Consistent marginals for the spin-1 XXZ chain with a field along x

Each site n ∈ ℤ has a spin Sₙ of length 1 (ħ = 1), and

H = Σₙ [SˣₙSˣₙ₊₁ + SʸₙSʸₙ₊₁ + 2 SᶻₙSᶻₙ₊₁ − 3 Sˣₙ].

Bound the ground-state energy per site, e, by requiring a cluster's density matrix to look translation invariant.

Gaps and percentages come from the printed, rounded numbers, unless stated otherwise.

On S₁S₂S₃, sharing each term equally among its copies gives

K = (1/2) (Sˣ₁Sˣ₂ + Sʸ₁Sʸ₂ + Sˣ₂Sˣ₃ + Sʸ₂Sʸ₃) + Sᶻ₁Sᶻ₂ + Sᶻ₂Sᶻ₃ − Sˣ₁ − Sˣ₂ − Sˣ₃,

whose translates add up to H. The lowest of the 27 levels of K is −3.0748. So e ≥ −3.075 (bounds are verified and rounded outwards). Averaged over translations, the true state has the same reduced density matrix (marginal) on S₁S₂ and S₂S₃, and minimizing ⟨K⟩ under that condition raises the bound to −2.861. To see what matters, each row below requires one more operator to have the same mean on all its copies in the cluster. Each was picked for its gain and simplicity, from up to 13 tried at that step.

operator | copies' means in the previous optimal density matrix | e ≥ | part of the full gain so far | lost if only this row is dropped (from unrounded values)
Sˣₙ | 0.62, −0.18, 0.62 | −2.877 | 93% | 77%
(Sᶻₙ)² | 0.881, 0.849, 0.881 | −2.867 | 97% | 2%
(Sˣₙ)² | 0.535, 0.597, 0.535 | −2.863 | 99% | 2%

The multipliers of these conditions add terms that cancel between translates. Rounded, they give the certificate

K′ = 0.5 (Sˣ₁Sˣ₂ + Sʸ₁Sʸ₂) + 0.5 (Sˣ₂Sˣ₃ + Sʸ₂Sʸ₃) + Sᶻ₁Sᶻ₂ + Sᶻ₂Sᶻ₃ − 0.6 Sˣ₁ − 1.8 Sˣ₂ − 0.6 Sˣ₃ + 0.2 (Sᶻ₁)² − 0.4 (Sᶻ₂)² + 0.2 (Sᶻ₃)² − 0.1 (Sˣ₁)² + 0.2 (Sˣ₂)² − 0.1 (Sˣ₃)².

The lowest of the 27 levels of K′ is −2.86502. So e ≥ −2.866. The last row's −2.863 uses the multipliers before rounding, and the full −2.861 uses all the conditions, in separate certificates.

On S₁…S₄, equal shares give −2.990, and equal marginals on S₁S₂S₃ and S₂S₃S₄ give −2.840.

operator | copies' means in the previous optimal density matrix | e ≥ | part of the full gain so far | lost if only this row is dropped (from unrounded values)
Sˣₙ | 0.70, 0.24, 0.24, 0.70 | −2.863 | 85% | 19%
(Sˣₙ)²(Sˣₙ₊₁)² | 0.257, 0.331, 0.257 | −2.853 | 91% | 7%
(Sᶻₙ)² | 0.881, 0.860, 0.860, 0.881 | −2.847 | 95% | 5%
Sˣₙ(Sᶻₙ₊₁)² | 0.430, 0.408, 0.435 | −2.842 | 99% | 3%

Rounded, the multipliers of these conditions give

K″ = 0.3 (Sˣ₁Sˣ₂ + Sʸ₁Sʸ₂) + 0.4 (Sˣ₂Sˣ₃ + Sʸ₂Sʸ₃) + 0.3 (Sˣ₃Sˣ₄ + Sʸ₃Sʸ₄) + 0.7 Sᶻ₁Sᶻ₂ + 0.6 Sᶻ₂Sᶻ₃ + 0.7 Sᶻ₃Sᶻ₄ − 0.4 Sˣ₁ − Sˣ₂ − 1.3 Sˣ₃ − 0.3 Sˣ₄ − 0.1 (Sˣ₁)²(Sˣ₂)² + 0.3 (Sˣ₂)²(Sˣ₃)² − 0.2 (Sˣ₃)²(Sˣ₄)² + 0.3 (Sᶻ₁)² − 0.4 (Sᶻ₂)² − 0.1 (Sᶻ₃)² + 0.2 (Sᶻ₄)² + 0.1 Sˣ₁(Sᶻ₂)² − 0.3 Sˣ₂(Sᶻ₃)² + 0.2 Sˣ₃(Sᶻ₄)².

The lowest of the 81 levels of K″ is −2.8481. So e ≥ −2.849. The last row's −2.842 uses the multipliers before rounding, and the full −2.840 uses all the conditions, in separate certificates.

Matrix-product states of bond dimension χ give e ≤ −2.821 (χ = 2 to 32). The best product state found has −2.7500, so the correlation energy is about 0.0710. The table's three lower bounds impose no condition, equal means for the terms of H, and equal marginals. The gap from the third to −2.821 is given relative to the correlation energy.

cluster | states | no condition | terms of H | marginals | gap | time
S₁S₂ | 9 | −3.082 | −3.082 | −3.082 | 368% | 0.02 s
S₁S₂S₃ | 27 | −3.075 | −2.877 | −2.861 | 56% | 0.03 s
S₁…S₄ | 81 | −2.990 | −2.847 | −2.840 | 27% | 0.2 s

Hence −2.840 ≤ e ≤ −2.821. The lower bound comes from the marginals on S₁…S₄, by a separate certificate that is not printed. On S₁…S₄, operators outside H close 27% of the gap left at −2.847.

uncertified mean | optimum on 3 spins | on 4 | trial state
SˣₙSˣₙ₊₁ + SʸₙSʸₙ₊₁ | −0.192 | −0.052 | −0.002
SᶻₙSᶻₙ₊₁ | −0.723 | −0.713 | −0.736
Sˣₙ | 0.408 | 0.454 | 0.449
(Sᶻₙ)² | 0.855 | 0.860 | 0.874
(Sˣₙ)² | 0.579 | 0.588 | 0.597

The optimum has entropy 0.80 bits on S₁S₂S₃ but 1.27 on S₁S₂, a drop that no translation-invariant state can have. On S₁…S₄ the drop is 1.1 bits.

With coefficient g on O = Sˣₙ, equal marginals within S₁…S₄ and freshly optimized trial states with χ ≤ 16 give:

g | e ≥ | e ≤ | product state | gap | ⟨O⟩ at the optimum | in the trial state
−0.75 | −2.232 | −2.211 | −2.047 | 13% | 0.066 | 0.104
−1.5 | −2.347 | −2.329 | −2.188 | 13% | 0.223 | 0.212
−3 | −2.840 | −2.821 | −2.7500 | 27% | 0.454 | 0.449
−4.5 | −3.7173 | −3.6938 | −3.6875 | 373% | 0.700 | 0.723
−6 | −5.0442 | −5.0381 | −5.0000 | 16% | 0.978 | 0.984